A particle in a polyiamond of 26 triangles

·· ·· ▲A ·· ▲B ▼C ▲D
▼E ▲F ▼G ▲H ▼I ▲J ▼K
▲L ▼M ▲N ▼O ▲P ▼Q ··
▼R ▲S ▼T ▲U ▼V ▲W ··
·· ▼X ▲Y ▼Z ·· ·· ··

These equilateral triangles of side 1 are joined along their common edges. Bound the lowest eigenvalue λ₁ of the continuum −∇² with hard walls. Which corners limit the accuracy?

Bounds are rounded outwards (lower ones down, upper ones up), and the tabulated levels μ are rounded down. Gaps come from the printed bounds.

The area is 13√3/2, so Faber–Krahn gives λ₁ ≥ 1.613. Along the three lattice directions, chord lengths ℓ are at most (5, 4, 4) in H; (5, 4, 3) in N, O, P, T, U and V; (4, 4, 3) in F and G. Each chord costs at least π²/ℓ², |∇ψ|² is 2/3 of the three squared derivatives' sum, and no triangle, listed or not, has a smaller Σ1/ℓ² than the first, so λ₁ ≥ (2π²/3)(1/25 + 1/16 + 1/16) ≥ 1.085.

Crouzeix–Raviart functions are linear on each triangle and match only at edge midpoints. Their lowest level μ obeys μu = 16u − 4s, where s sums u over the other edges of an edge's two triangles. By Collatz–Wielandt, the largest s/u for any positive u on the 31 inner edges bounds μ from below:

edge | u | s | s/u ≤
AG | 30 | 47 + 59 = 106 | 3.534
BC | 11 | 30 + 6 = 36 | 3.273
BI | 30 | 11 + 57 + 39 = 107 | 3.567
CD | 6 | 11 + 8 = 19 | 3.167
DK | 8 | 6 + 22 = 28 | 3.500
EF | 28 | 47 + 51 = 98 | 3.500
FG | 47 | 30 + 28 + 51 + 59 = 168 | 3.575
FM | 51 | 28 + 47 + 39 + 68 = 182 | 3.569
GH | 59 | 30 + 47 + 57 + 75 = 209 | 3.543
HI | 57 | 30 + 59 + 75 + 39 = 203 | 3.562
HO | 75 | 59 + 57 + 80 + 71 = 267 | 3.560
IJ | 39 | 30 + 57 + 22 + 30 = 139 | 3.565
JK | 22 | 8 + 39 + 30 = 77 | 3.500
JQ | 30 | 39 + 22 + 44 = 105 | 3.500
LM | 39 | 51 + 19 + 68 = 138 | 3.539
LR | 19 | 39 + 27 = 66 | 3.474
MN | 68 | 51 + 39 + 80 + 72 = 242 | 3.559
NO | 80 | 75 + 68 + 72 + 71 = 286 | 3.575
NT | 72 | 68 + 80 + 51 + 58 = 257 | 3.570
OP | 71 | 75 + 80 + 44 + 54 = 253 | 3.564
PQ | 44 | 30 + 71 + 54 = 155 | 3.523
PV | 54 | 71 + 44 + 49 + 29 = 193 | 3.575
RS | 27 | 19 + 51 + 25 = 95 | 3.519
ST | 51 | 72 + 27 + 25 + 58 = 182 | 3.569
SX | 25 | 27 + 51 + 11 = 89 | 3.560
TU | 58 | 72 + 51 + 49 + 34 = 206 | 3.552
UV | 49 | 54 + 58 + 34 + 29 = 175 | 3.572
UZ | 34 | 58 + 49 + 13 = 120 | 3.530
VW | 29 | 54 + 49 = 103 | 3.552
XY | 11 | 25 + 13 = 38 | 3.455
YZ | 13 | 34 + 11 = 45 | 3.462

So μ ≥ 16 − 4×143/40 = 17/10, from NO. Liu's bound 1/λ₁ ≤ 1/μ + (0.1893h)² allows for what such functions miss on triangles of side h. With h = 1 it gives λ₁ ≥ 1.602. From above, take a continuous piecewise linear ψ with these values on the lattice with h = 1/2, where dots lie on the wall:

             ·       ·   ·   ·
           ·   ·   ·   2   2   ·
 ·   ·   ·   4   ·   5   4   2   ·
   ·   4   9  11  10   8   4   ·
     ·  10  16  17  13   7   ·
   ·   9  17  20  17   9   ·
 ·   6  14  19  18  11   ·
   ·   8  14  15  11   4   ·
     ·   7  10   8   ·   ·   ·
       ·   4   4   ·
         ·   ·   ·

With Σψ² = 4375 and Σψψ′ = 11374 over neighbouring pairs, λ₁ ≤ 32(13125 − 11374)/(13125 + 11374) ≤ 2.288. On finer meshes, the same two methods give:

h | edges | μ | lower | upper | gap/upper | time
1/2 | 140 | 1.9869 | 1.952 | 2.280 | 14% | 10 ms
1/4 | 592 | 2.0628 | 2.053 | 2.164 | 5.1% | 20 ms
1/8 | 2432 | 2.090 | 2.087 | 2.127 | 1.9% | 50 ms
1/16 | 9856 | 2.100 | 2.099 | 2.114 | 0.71% | 0.7 s (also bounding λ₂ to λ₅)

The finest mesh also proves λ₂ ≥ ρ = 4.25. For a normalized trial state u of energy Λ < ρ and a field σ with div σ = −Λu, let η² = ∫|σ − ∇u|². Lehmann–Goerisch gives 1/λ₁ ≤ 1/Λ + ρη²/(Λ²(ρ − Λ)).

degree | triangles | η² | lower | upper Λ | gap/upper | time
2 | 104 | 0.025 | 2.076 | 2.125 | 2.3% | 20 ms
4 | 104 | 0.0057 | 2.099 | 2.111 | 0.57% | 30 ms
2 | 212, graded | 0.00375 | 2.1028 | 2.1103 | 0.36% | 20 ms
4 | 320, graded | 2.8×10⁻⁵ | 2.106850 | 2.106906 | 0.0027% | 60 ms

At a corner of angle θ, ψ grows as r to the power 180°/θ. With degree 4 and no grading, the small triangles that touch singular corners hold these shares of η²:

corner shared by | angle | exponent | share
ABGHI | 300° | 3/5 | 66.4%
PQVW | 240° | 3/4 | 10.4%
EFLM | 240° | 3/4 | 8.9%
UVWZ | 240° | 3/4 | 8.7%
AEFG | 240° | 3/4 | 5.1%
the other six together | – | – | 0.2%

The rest of the mesh holds 0.3%.